Density-matrix bounds for HSiNH⁻ as the N–H1 bond stretches, (8e, 8o)

The model geometry is planar Cs, with these bond lengths in Å: Si–N 1.67; N–H1 1.03; Si–H2 1.63. Angles: H1–N–Si 113°, H2–Si–N 106°. Dihedral: H1–N–Si–H2 0°. From there N–H1 is set to r = 0.9, 1.03, 1.2, 1.5, 1.8, 2.1 and 2.6 Å, the pieces moving rigidly. At each point H is the Coulomb Hamiltonian of 8 electrons in the 8 natural orbitals of a ¹A′ CASSCF/cc-pVDZ solution, with 8 inner orbitals (7 a′, 1 a″) kept full. This finite model is defined by its integrals in double precision, and its lower bounds say nothing about the continuum.

Orbitals at 1.03 Å (Cs labels; main atomic weights):
1 (a′): σ(Si–H2); H2 1s 40%, Si 3p 38%
2 (a′): σ(N–H1); N 2p 55%, H1 1s 34%
3 (a′): σ(Si–N); N 2p 54%, Si 3p 19%
4 (a″): π(Si–N); N 2p 65%, Si 3p 33%
5 (a″): π*(Si–N); Si 3p 57%, N 2p 34%
6 (a′): σ*(Si–N, Si–H2); Si 3p 34%, Si 3s 19%, H2 1s 16%
7 (a′): σ*(N–H1); H1 1s 50%, N 2p 34%
8 (a′): σ*(Si–N, Si–H2); Si 3p 49%, H2 1s 19%, non-valence 21%

E(r) is H's lowest singlet eigenvalue, in millihartree (mEh) from −344.477 hartree. The correlation energy will mean its depth below the restricted Hartree–Fock solution of H that is reached from Φ, the closed-shell determinant of these orbitals with most weight in that state. How do the lower bounds hold up along this path, and do MP2 or coupled cluster fall below them?

Energy bounds are rounded outwards (lower ones down, upper ones up), and MP2, CCSD and CCSD(T) energies towards E. The bounds' gaps, and the percentages that follow, come from the printed numbers.

⟨H⟩ is linear in the one- and two-electron density matrices (the moments), so its minimum under conditions that every state obeys is a lower bound, here certified in interval arithmetic. The minimizing moments are called the optimum. With annihilators a, occupations n = a†a and their total N, ⟨B†B⟩ ≥ 0 for any linear combination B of monomials aa (D), a†a† (Q) or a†a (G). For aaa (T1) or a†aa (T2), the three-electron terms cancel in ⟨B†B + BB†⟩ ≥ 0. The moments are spin-invariant, and obey the sum rules ⟨X(N − 8)⟩ = ⟨XS_z⟩ = 0 for X = 1 or a†a.

Full CI gives the trial state Ψ (¹A′), which is numerically exact, so the gaps below are the lower bounds' own slack.
r | natural occupations | weight of Φ | correlation energy | E ≤
0.9 Å | 1.98 1.98 1.97 1.94 0.06 0.03 0.02 0.02 | 0.94 | 102 | −88.414
1.03 Å | 1.98 1.97 1.97 1.94 0.06 0.03 0.03 0.02 | 0.93 | 107 | −107.038
1.2 Å | 1.98 1.97 1.96 1.93 0.07 0.04 0.03 0.02 | 0.92 | 114 | −94.462
1.5 Å | 1.98 1.97 1.93 1.90 0.10 0.07 0.03 0.02 | 0.89 | 130 | −49.723
1.8 Å | 1.97 1.97 1.92 1.80 0.20 0.08 0.03 0.02 | 0.84 | 149 | −14.600
2.1 Å | 1.97 1.97 1.92 1.65 0.35 0.08 0.03 0.03 | 0.77 | 170 | 6.469
2.6 Å | 1.97 1.96 1.90 1.39 0.62 0.10 0.03 0.02 | 0.64 | 205 | 19.025

Lower bounds, with each gap as a share of the correlation energy:
r | DQ | DQG | DQG+T1 | DQG+T1+T2
0.9 Å | −620 (521%) | −93.86 (5.3%) | −90.64 (2.2%) | −88.736 (0.32%)
1.03 Å | −755 (606%) | −113.38 (5.9%) | −109.54 (2.3%) | −107.429 (0.37%)
1.2 Å | −861 (672%) | −102.16 (6.8%) | −97.47 (2.6%) | −94.972 (0.45%)
1.5 Å | −936 (682%) | −60.20 (8.1%) | −53.88 (3.2%) | −50.430 (0.54%)
1.8 Å | −935 (618%) | −27.78 (8.8%) | −20.08 (3.7%) | −15.490 (0.60%)
2.1 Å | −924 (547%) | −9.07 (9.1%) | −0.37 (4.0%) | 5.359 (0.65%)
2.6 Å | −842 (420%) | 0.60 (9.0%) | 10.60 (4.1%) | 17.690 (0.65%)
mean seconds | 0.1 | 0.2 | 0.5 | 4.1

Next is the DQG optimum, uncertified. An eigenvalue is the least value of a condition's mean square over B with coefficients of norm 1 (– if above −10⁻⁵).
r | DQG gap | largest difference from Ψ's occupations | T1 eigenvalue | T2 eigenvalue | gap closed by T1
0.9 Å | 5.446 | 0.0080 | −0.0042 | −0.0087 | 59%
1.03 Å | 6.342 | 0.0086 | −0.0053 | −0.011 | 61%
1.2 Å | 7.698 | 0.0099 | −0.0060 | −0.012 | 61%
1.5 Å | 10.477 | 0.013 | −0.0082 | −0.012 | 60%
1.8 Å | 13.18 | 0.018 | −0.011 | −0.015 | 58%
2.1 Å | 15.539 | 0.024 | −0.014 | −0.019 | 56%
2.6 Å | 18.425 | 0.033 | −0.022 | −0.024 | 54%

At 1.03 Å, Ψ has the leading weights |22220000⟩ 0.933, |22202000⟩ 0.021, |22111100⟩ 0.0072 (digits are occupations of that point's natural orbitals, in order). The DQG optimum violates T1, for example on orbitals 2 [σ(N–H1)], 4 [π(Si–N)], 5 [π*(Si–N)] and 7 [σ*(N–H1)]. Take B₁ = a₇↑a₅↑a₂↓ and B₂ = a₅↓a₅↑a₄↑ (braces are anticommutators).
rounded mean of | Ψ | DQG
{B₁†, B₁} = n₂↓n₅↑n₇↑ + (1−n₂↓)(1−n₅↑)(1−n₇↑) = 1 − n₂↓ − n₅↑ − n₇↑ + n₂↓n₅↑ + n₂↓n₇↑ + n₅↑n₇↑ | 0.0044 | 0.0040
{B₂†, B₂} = n₄↑n₅↑n₅↓ + (1−n₄↑)(1−n₅↑)(1−n₅↓) | 0.0005 | −0.0001
{B₁†, B₂} = [n₅↑ + (1−n₅↑)]a†₂↓a†₇↑a₅↓a₄↑ = a†₂↓a†₇↑a₅↓a₄↑ | 0.0004 | 0.0022
The last column's −0.0001 for B₂ is already impossible, and the cross term makes it worse. For B = B₁ − 2B₂, ⟨B†B + BB†⟩ = 0.0040 − 4×0.0001 − 4×0.0022 = −0.0052, against 0.0048 in Ψ. Alone, this 2×2 block gains next to nothing.

That optimum also violates T2, for example on orbitals 4 [π(Si–N)], 5 [π*(Si–N)] and 6 [σ*(Si–N, Si–H2)]. Take B₁ = a†₅↓a₆↑a₄↑ and B₂ = a†₆↓a₅↑a₄↑.
rounded mean of | Ψ | DQG
{B₁†, B₁} = n₄↑(1−n₅↓)n₆↑ + (1−n₄↑)n₅↓(1−n₆↑) = n₅↓ − n₄↑n₅↓ + n₄↑n₆↑ − n₅↓n₆↑ | 0.0328 | 0.0288
{B₂†, B₂} = n₄↑n₅↑(1−n₆↓) + (1−n₄↑)(1−n₅↑)n₆↓ | 0.0008 | 0.0000
{B₁†, B₂} = −[n₄↑ + (1−n₄↑)]a†₆↑a†₆↓a₅↓a₅↑ = −a†₆↑a†₆↓a₅↓a₅↑ | −0.0027 | −0.0048
In the last column B₂ has a mean square of about zero, which by Cauchy–Schwarz leaves no room for such a cross term. For B = B₁ + 4B₂, ⟨B†B + BB†⟩ = 0.0288 + 16×0.0000 − 8×0.0048 = −0.0096, against 0.0240 in Ψ. Alone, this 2×2 block gains next to nothing.

At 2.6 Å, where the DQG gap is largest in mEh, Ψ has the leading weights |22220000⟩ 0.636, |22202000⟩ 0.276, |22020200⟩ 0.019. The DQG optimum violates T1, for example on orbitals 4 [σ(N–H1)], 5 [σ*(N–H1)] and 8 [partly outer]. Take B₁ = a₈↑a₅↓a₄↑ and B₂ = a₅↓a₅↑a₄↑.
rounded mean of | Ψ | DQG
{B₁†, B₁} = n₄↑n₅↓n₈↑ + (1−n₄↑)(1−n₅↓)(1−n₈↑) = 1 − n₄↑ − n₅↓ − n₈↑ + n₄↑n₅↓ + n₄↑n₈↑ + n₅↓n₈↑ | 0.005 | 0.000
{B₂†, B₂} = n₄↑n₅↑n₅↓ + (1−n₄↑)(1−n₅↑)(1−n₅↓) | 0.005 | −0.001
{B₁†, B₂} = −[n₄↑n₅↓ − (1−n₄↑)(1−n₅↓)]a†₈↑a₅↑ = (1 − n₄↑ − n₅↓)a†₈↑a₅↑ | 0.001 | 0.005
The last column's −0.001 for B₂ is already impossible, and the cross term makes it worse. For B = B₁ − B₂, ⟨B†B + BB†⟩ = 0.000 − 0.001 − 2×0.005 = −0.011, against 0.008 in Ψ. Alone, this 2×2 block gives E ≥ 0.71, closing 0.6% of the gap.

That optimum also violates T2, for example on orbitals 3 [π(Si–N)], 5 [σ*(N–H1)] and 6 [π*(Si–N)]. For B = a†₅↓a₆↑a₃↑, {B†, B} = n₃↑(1−n₅↓)n₆↑ + (1−n₃↑)n₅↓(1−n₆↑) = n₅↓ − n₃↑n₅↓ + n₃↑n₆↑ − n₅↓n₆↑ has the mean 0.002 in Ψ, but −0.004 in that optimum. Alone, this inequality gives E ≥ 0.63, closing 0.2% of the gap.

MP2, CCSD (iterated from the CISD amplitudes) and CCSD(T) are floating-point values for the same H, on the restricted Hartree–Fock solution that Φ relaxes to. A value below a lower bound is marked with the first rung that shows it. A ? means that the printed bounds do not decide. Unmarked values lie above E.
r | HOMO–LUMO gap (hartree) | MP2 | CCSD | CCSD(T)
0.9 Å | 0.65 | −76.1 | −87.66 | −87.83
1.03 Å | 0.64 | −93.5 | −106.19 | −106.39
1.2 Å | 0.63 | −79.2 | −93.39 | −93.69
1.5 Å | 0.61 | −28.5 | −47.93 | −48.73
1.8 Å | 0.47 | 16.1 | −11.3 | −13.71
2.1 Å | 0.37 | 48.4 | 12.5 | 5.99 ?
2.6 Å | 0.26 | 82.3 | 32.4 | 8.2 < DQG+T1
CCSD(T) is below this H's exact energy at 2.6 Å, by at least 17.690 − 8.2 = 9.49 mEh (4.6% of the correlation energy).

One point's lower bound and another's upper bound enclose E(2.6 Å) − E(1.03 Å), which the trial energies put at 126.063.
conditions | at least | at most | width over that
DQG | 0.60 − (−107.038) = 107.638 | 19.025 − (−113.38) = 132.405 | 20%
DQG+T1 | 10.60 − (−107.038) = 117.638 | 19.025 − (−109.54) = 128.565 | 8.7%
DQG+T1+T2 | 17.690 − (−107.038) = 124.728 | 19.025 − (−107.429) = 126.454 | 1.4%
DQG proves that 1.03 Å is the lowest of these points in this orbital space, whereas DQ cannot rule out 0.9 Å, 1.2 Å, 1.5 Å, 1.8 Å, 2.1 Å or 2.6 Å.